Three proposed lower bounds for masses 3, 1 and 4 and charges −1, −1 and 3

In the 3D continuum (ħ = 1), three particles with masses 3, 1 and 4 and charges −1, −1 and 3 have
H = p₁²/6 + p₂²/2 + p₃²/8 + 1/r₁₂ − 3/r₁₃ − 3/r₂₃.
E is the bottom of the spectrum at zero total momentum.
Test these claims.
(a) Particle 1 has at least −54/7, and screens particle 2's attraction from 3 to 2, so E ≥ −54/7 − 0.8·2²/2.
(b) With reduced masses the bare state is exp(−36r₁₃/7 − 2.4r₂₃), where ⟨r₁₂⟩ ≤ 0.7035. Bazley's projection gives E ≥ −396/35 + min(1/0.7035, 2.7).
(c) With reduced masses 12/7 and 0.8, the cross term p₁·p₂ vanishes for s orbitals and the repulsion is positive, so E ≥ −54/7 − 3.6.

Final and intermediate bounds are rounded outwards (lower ones down, upper ones up) unless marked otherwise, with their coefficients rounded in the safe direction and the masses around a fixed centre up. The gap comes from the printed bounds.

1. A trial state. Any state's mean energy bounds E from above. Put r₁₂ = x + y, r₁₃ = x + z, r₂₃ = y + z, with volume r₁₂r₁₃r₂₃ dx dy dz. For the weight exp(−αx − βy − γz), let Π = αβγ. In units of 1/Π³, the overlap (the integral of 1) is 2(α + β + γ)(αβ + αγ + βγ) − 4Π, and the integral of 1/r₁₂ is 2α²β² + (α + β + γ)Π. By parts, ψ = e^(−F) has ⟨p²⟩ = ⟨∇²F⟩/2. Take ψ = exp(−r₁₂/2 − 13r₁₃/2 − 2r₂₃).
ψ² has (α, β, γ) = (14, 5, 17), Π = 1190 and overlap 2·36·393 − 4·1190 = 23536. 1/r₁₂ gives 2·70² + 42840 = 52640, 1/r₁₃ gives 2·238² + 42840 = 156128 and 1/r₂₃ gives 2·85² + 42840 = 57290.
Then p₁² gives (1/2)·52640 + (13/2)·156128 = 1041152, p₂² gives (1/2)·52640 + 2·57290 = 140900 and p₃² gives (13/2)·156128 + 2·57290 = 1129412. The kinetic energy is (1/6)·1041152 + (1/2)·140900 + (1/8)·1129412 = 2310911/6 and the net attraction is −52640 + 3·156128 + 3·57290 = 587614.
Multiplying the exponents by λ gives ⟨H⟩ ≤ 16.365λ² − 24.966λ. At λ ≈ 0.7628, E ≤ −24.966²/(4·16.365) ≤ −9.521.

2. A bound that holds. Since p₃² = (p₁ + p₂)² = 0.48p₁² − 12p₂²/13 + (25/13)(0.52p₁ + p₂)², the kinetic energy is at least that of masses 2.21 and 1.3 around a fixed centre. Without 1/r₁₂ the ground state is exp(−6.63r₁₃ − 3.9r₂₃), at −9.945 − 5.85 = −15.795, and the next level is 4.3875 higher. The bare ground state has ⟨r₁₂⟩ = 3/13.26 + 3/7.8 − (3·6.63² + 7·6.63·3.9 + 3·3.9²)/(2·10.53³) ≤ 0.4574, so by Cauchy–Schwarz 1/r₁₂ is at least 1/0.4574 times its projector. That lifts this one state and leaves the next level where it is.
E ≥ −15.795 + min(1/0.4574, 4.3875) ≥ −13.609.

3. The claims.
(a) comes to −9.315 (rounded down), and is false: the trial state lies at least 0.206 below it. By Newton's theorem 1/r₂₃ is the most that a spherical cloud can repel, so this is an upper bound.
(b) comes to about −9.893, which the bounds here don't decide. The argument fails. That state isn't an eigenfunction without repulsion. The term (1/4)p₁·p₂ takes both signs, and a correlated state can make it negative.
(c) comes to about −11.314, which the bounds here don't decide. The argument fails. The term (1/4)p₁·p₂ takes both signs, and a correlated state can make it negative.

Result: −13.609 ≤ E ≤ −9.521. The gap is 42.9% of the trial state's total binding, 9.521.